Two bosons and an impurity in a one-dimensional trap

Two identical bosons A of mass 3 and an atom B of mass 1 move on a continuous line, each in a harmonic trap with ħ = ω = 1. Pairs repel by gδ(x − x′), with g(AA) = 1 and g(AB) = 0.5. E is the third level of even parity of the internal motion, without the centre of mass's ½.

Bounds are rounded outwards (lower ones down, upper ones up). Gaps come from the printed numbers.

In mass-scaled coordinates this is a plane oscillator, where a pair of reduced mass μ makes a δ line of strength γ = g√μ: 1√(3/2) = 1.2247 for AA and 0.5√(3/4) = 0.43301 for AB. Each ordering fills a wedge of angle φ, with cos²φ = (3/2) × (3/4)/3² = 1/8 (69.295°) for AAB and cos²φ = (3/4) × (3/4)/1² = 9/16 (41.410°) for ABA. Free levels are 1, 3, 3, 5, 5, 5, 7, 7, …, and hard cores on all three pairs give 3 + 180°/69.295° in AAB, so 3 ≤ E ≤ 5.598.

In the free states with (2, 0) and (0, 2) quanta along and across AA, √π V = 1.2247 × [[1, 0], [0, 1/2]] + 2 × 0.43301 × [[51/128, 21/128], [21/128, 99/128]] ≈ [[1.570, 0.142], [0.142, 1.282]], with eigenvalues 1.224 and 1.628, so first order estimates 3 + 1.628/√π = 3.919.

Weinstein weakens each line by letting it act on only n Hermite modes. With G their free resolvent, each negative eigenvalue of 1/γ + G(ε) is a level lifted above ε. Take ε = 3.37 and the mode exp(−x²/2), which leaves 2.87 for the motion across. On one line G = Γ(−1.185)/2Γ(−0.685) = −0.6309. Between lines √π G = Σⱼ C(2j, j) 4⁻ʲ cos²ʲφ/(2j + 1 − ε):
AA and AB: −1/2.37 − (1/16)/0.37 + (3/512)/1.63 + (5/8192)/3.63 + 6.68×10⁻⁵/5.63 + …, so the whole series gives G = −0.3312
AB and the other AB: −1/2.37 − (9/32)/0.37 + (243/2048)/1.63 + 0.0556/3.63 + 0.0274/5.63 + …, so G = −0.6127.
On AA and the normalized sum of the AB modes (whose coupling to AA gains √2), 1/γ + G = [[0.8165 − 0.6309, −0.4684], [−0.4684, 2.3094 − 0.6309 − 0.6127]], with eigenvalues −0.017 and 1.27. Of three free levels under 3.37, two can stay, so E ≥ 3.37. At 3.42, [[0.287, −0.445], [−0.445, 1.224]] lifts zero of three, too few.

Rayleigh–Ritz with polynomials in each wedge's polar coordinates gives upper bounds. Gaps are relative to the shift from 3, about 0.699.
n | trial functions | lower | upper | gap | time
1 | 6 | 3.37 | 5.12 | 250% | 80 ms
2 | 15 | 3.662 | 3.733 | 10% | 90 ms
4 | 45 | 3.6944 | 3.6987 | 0.62% | 0.11 s
8 | 91 | 3.69762 | 3.69862 | 0.14% | 0.16 s
16 | 191 | 3.69832 | 3.69862 | 0.043% | 0.31 s
32 | 305 | 3.698520 | 3.698616 | 0.014% | 0.81 s
So 3.698520 ≤ E ≤ 3.698616. Eight modes give 3.349 without AA (whose trial ⟨V⟩ is 0.259) and 3.447 without AB (whose trial ⟨V⟩ is 0.284).

The same methods enclose the other low levels of this symmetry.
level | free | bounds (lower at n = 8) | all cores hard
lowest | 1 | [1.83845, 1.83898] | 1 + 180°/69.295° ≈ 3.598 in AAB
second | 3 | [3.537611, 3.537616] | 1 + 180°/41.410° ≈ 5.347 in ABA
fourth | 5 | [5.306237, 5.306243] | 1 + 360°/69.295° ≈ 6.195 in AAB
fifth | 5 | [5.510023, 5.510067] | 3 + 180°/41.410° ≈ 7.347 in ABA
sixth | 5 | [5.6156, 5.6171] | 5 + 180°/69.295° ≈ 7.598 in AAB

Scaling all couplings:
g(AA), g(AB) | lower at n = 16 | upper
0.1, 0.05 | 3.0888368 | 3.0888375
0.5, 0.25 | 3.394387 | 3.394446
2, 1 | 4.14256 | 4.14343
10, 5 | 5.19159 | 5.19224